Landau levels with both Rashba and Dresselhaus coupling

An electron in the continuum plane has H = ½π² + 0.4(σ_xπ_y − σ_yπ_x) + ½(σ_xπ_x − σ_yπ_y) + σ_z, with π = p + (−y, x) for a field B = 2, Pauli matrices σ and ħ = m = e = 1. With n the Landau index, the parity (−1)ⁿσ_z is conserved. Enclose E, the lowest Landau level of parity −1.

Bounds, including intermediate ones, are rounded outwards (lower ones down, upper ones up). Relative gaps and percentages come from the printed numbers.

The state (n, σ_z) has energy 2(n + ½) + σ_z. The Rashba term joins (n, ↑) to (n + 1, ↓), with the squared element 2·2·0.4²(n + 1) = 0.64(n + 1). The Dresselhaus term joins (n, ↓) to (n + 1, ↑), with (n + 1). The sector is a chain with energies aᵢ and bonds bᵢ from i to i + 1:
i | n, spin | aᵢ | bᵢ²
0 | 0, ↓ | 0 | 1
1 | 1, ↑ | 4 | 1.28
2 | 2, ↓ | 4 | 3
3 | 3, ↑ | 8 | 2.56
4 | 4, ↓ | 8 | 5
5 | 5, ↑ | 12 | 3.84
6 | 6, ↓ | 12 | 7
7 | 7, ↑ | 16 | 5.12

Completing the square on the lowering operator leaves 1 + 1 − 0.32 = 1.68 for ↑ and 1 − 1 − 0.5 = −0.5 for ↓, so H ≥ −0.5.

Cutting the chain gives upper bounds. For lower bounds, Cauchy–Schwarz trades each bond b of the tail for shifts −w and −b²/w of its two sites. If the tail then stays above ε, there are at most as many levels below ε as negative pivots dᵢ = aᵢ − ε − bᵢ²/dᵢ₊₁.

Keep 3 sites, with w alternating between 0.5 and 0.34 from b₂ on. Site 3 becomes 8 − 0.34 − 3/0.5 ≥ 1.6600, and site 4 becomes 8 − 0.5 − 2.56/0.34 ≥ −0.0295. Every two sites these rise by 0 and 0.24. At ε = −0.2555:
  d₂ = 4.2555 − 0.5 ≈ 3.7555
  d₁ = 4.2555 − 1.28/3.7555 ≈ 3.914667
  d₀ = 0.2555 − 1/3.914667 ≈ 0.000050
With no negative pivots, E ≥ −0.2555. The plain cut at ε = −0.2530 has
  d₂ = 4.253
  d₁ = 4.253 − 1.28/4.253 ≈ 3.95204
  d₀ = 0.253 − 1/3.95204 ≈ −0.000034
With one negative pivot, E ≤ −0.2530.

Keep 6 sites, with w alternating between 0.33 and 0.5 from b₅ on. Site 6 becomes 12 − 0.5 − 3.84/0.33 ≥ −0.13636364, and site 7 becomes 16 − 0.33 − 7/0.5 ≥ 1.67000000. Every two sites these rise by 0.12 and 0. At ε = −0.25480305:
  d₅ = 12.25480305 − 0.33 ≈ 11.9248
  d₄ = 8.25480305 − 5/11.9248 ≈ 7.835509
  d₃ = 8.25480305 − 2.56/7.835509 ≈ 7.9280853
  d₂ = 4.25480305 − 3/7.9280853 ≈ 3.87640147
  d₁ = 4.25480305 − 1.28/3.87640147 ≈ 3.924599894
  d₀ = 0.25480305 − 1/3.924599894 ≈ 0.0000000059
With no negative pivots, E ≥ −0.25480305. The plain cut at ε = −0.25480292 has
  d₅ = 12.25480292
  d₄ = 8.25480292 − 5/12.255 ≈ 7.8468
  d₃ = 8.25480292 − 2.56/7.8468 ≈ 7.9285553
  d₂ = 4.25480292 − 3/7.9285553 ≈ 3.87642377
  d₁ = 4.25480292 − 1.28/3.87642377 ≈ 3.924601663
  d₀ = 0.25480292 − 1/3.924601663 ≈ −0.0000000093
With one negative pivot, E ≤ −0.25480292.

In exact arithmetic, with gaps relative to the cyclotron energy 2:
sites | first w | lower | upper | relative gap | seconds
1 | 0.5 | −0.51 | 0.01 | 0.26 | 0.03
2 | 0.35 | −0.257 | −0.236 | 0.011 | 0.04
3 | 0.5 | −0.2555 | −0.2530 | 0.0013 | 0.03
4 | 0.34 | −0.254807 | −0.254726 | 4.1e-5 | 0.03
5 | 0.5 | −0.2548039 | −0.2547989 | 2.5e-6 | 0.04
6 | 0.33 | −0.25480305 | −0.25480292 | 6.5e-8 | 0.04

The eigenstate's weights on sites 0 to 5 are about 0.9339, 0.0606, 0.0052, 2.5e-4, 1.0e-5 and 3.6e-7 (uncertified). They give ⟨σ_z⟩ ≈ −0.878. Second-order perturbation theory from site 0 gives 0 − 1/4 ≈ −0.25000, which is above the best upper bound by 0.24% of 2.

The first three levels of each parity:
parity | level | lower | upper
+1 | 1 | 0.95513 | 0.95514
+1 | 2 | 2.52043 | 2.52044
+1 | 3 | 4.42180 | 4.42181
−1 | 1 | −0.25481 | −0.25480
−1 | 2 | 2.64141 | 2.64142
−1 | 3 | 4.79477 | 4.79478
The ground level has parity −1, and the first gap lies between 1.20993 and 1.20995, against 2 without spin–orbit coupling.